Exactly solvable pieces for the spin-1 Heisenberg model on the tetragonal lattice, J = (1/2, 1)

Spins 1 sit on the infinite tetragonal lattice (square layers in a simple stack). Its 3D cell has one site (A), and A(1,0,0) is A shifted by (1,0,0) cells. Each cell's three bonds form two symmetry classes:
class 1, J₁ = 1/2: A–A(1,0,0), A–A(0,1,0) (in a layer, making sheets)
class 2, J₂ = 1: A–A(0,0,1) (between layers, making chains)
H = Σ J Sᵢ·Sⱼ counts each bond once, with ħ = 1. Bound the ground-state energy per site, e.

Decimal bounds are rounded outwards (lower ones down, upper ones up). Gaps and percentages come from the printed numbers.

Let cₖ be the mean of ⟨S·S⟩ over class k. The classes have 2 and 1 bonds per site, so e = c₁ + c₂. An operator inequality on a small piece, averaged over its symmetry copies, constrains c₁ and c₂ in any state. Minimizing e under such constraints gives a lower bound. A piece's sites are numbered as listed, and a sum of spins shares its letter with its quantum number.

Single bonds allow −2 ≤ c₁, c₂ ≤ 1, so e ≥ −4, with the optimum c = (−2, −2).

Stars.
(a) On the four-arm star {A, A(1,0,0), A(−1,0,0), A(0,0,1), A(0,0,−1)}, K = S₂+S₃+S₄+S₅ and T = S₁+K give S₁·K = (1/2)T(T+1) − (1/2)K(K+1) − 1, with minimum −5 at (K, T) = (4, 3) (next −4 at (3, 2), then −3 at (2, 1)). Its bonds 1–2, 1–3 (class 1) and 1–4, 1–5 (class 2) give 2c₁ + 2c₂ ≥ −5, which the last optimum's −8 violates.
By (a), e = (1/2)(2c₁ + 2c₂) ≥ −5/2, now at c = (−1, −3/2).

Complete multipartite pieces.
(b) On the square {A, A(1,0,1), A(1,0,0), A(0,0,1)} (opposite corners first), K = S₁+S₂, L = S₃+S₄ and T = K+L give K·L = (1/2)T(T+1) − (1/2)L(L+1) − (1/2)K(K+1), with minimum −6 at (K, L, T) = (2, 2, 0) (next −5 at (2, 2, 1)). Its bonds 1–3, 2–4 (class 1) and 1–4, 2–3 (class 2) give 2c₁ + 2c₂ ≥ −6, which the last optimum's −5 satisfies.
They gain nothing, as c = (−1, −3/2) still satisfies both inequalities kept for these pieces. The other is 4c₁ ≥ −6, from equal weights on the square {A, A(1,1,0), A(1,0,0), A(0,1,0)} (opposite corners first).

Trial states give upper bounds.
Put A up, reversing with each step along the first, second or third axis. Then 2 of 2 and 1 of 1 bonds are antiparallel, so c = (−1, −1) and e ≤ −2.
On each antiparallel bond, with i up and j down, now apply exp(−2iθ SˣᵢSʸⱼ), and write s = sin θ, u = cos θ. These gates commute, and a partner of spin S shortens a site's mean spin by u^(2S). Summing 2S over a site's partners gives m = 12. With g = uᵐ⁻¹, a gated bond's ⟨S·S⟩ is multiplied by gᵢgⱼ + s(gᵢ + gⱼ):
  c₁ = −u²² − 2su¹¹
  c₂ = −u²² − 2su¹¹
At s = 0.09, c ≈ (−1.0865, −1.0865) and e ≤ −2.1730.

Each row keeps the pieces above it, except in the last column. Gaps run from the exact fractions above to the −2.1730 of the gated state, relative to its magnitude.
pieces added | inequalities kept for these pieces (the strongest for each left side) | e ≥ | gap | e ≥ from these and single bonds
single bonds | 4 | −4.0000 | 84% | −4.0000
stars | 6 | −2.5000 | 15% | −2.5000
complete multipartite pieces | 2 | −2.5000 | 15% | −3.0000
The last column also rests on:
  for complete multipartite pieces, e = (1/2)(2c₁ + 2c₂) ≥ −3
Of the inequalities kept in all rows together, five aren't printed above, as no bound in the table needs them.

So −2.5000 ≤ e ≤ −2.1730. With e ≤ −2.1730, single bonds and the lettered inequalities force c₁ ≤ −0.173; c₂ ≤ −0.173.

Varying J₁ alone also uses:
  2c₂ ≥ −3, from equal weights on the two-arm star {A, A(0,0,1), A(0,0,−1)}
  4c₁ ≥ −5, from equal weights on the four-arm star {A, A(1,0,0), A(−1,0,0), A(0,1,0), A(0,−1,0)}
  4c₁ + 2c₂ ≥ −7, from equal weights on the six-arm star {A, A(1,0,0), A(−1,0,0), A(0,1,0), A(0,−1,0), A(0,0,1), A(0,0,−1)}
The bound is then a broken line:
J₁ | optimal c | e ≥
0 to 1 | (−1, −3/2) | −3/2 − 2J₁
1 to 2 | (−5/4, −1) | −1 − (5/2)J₁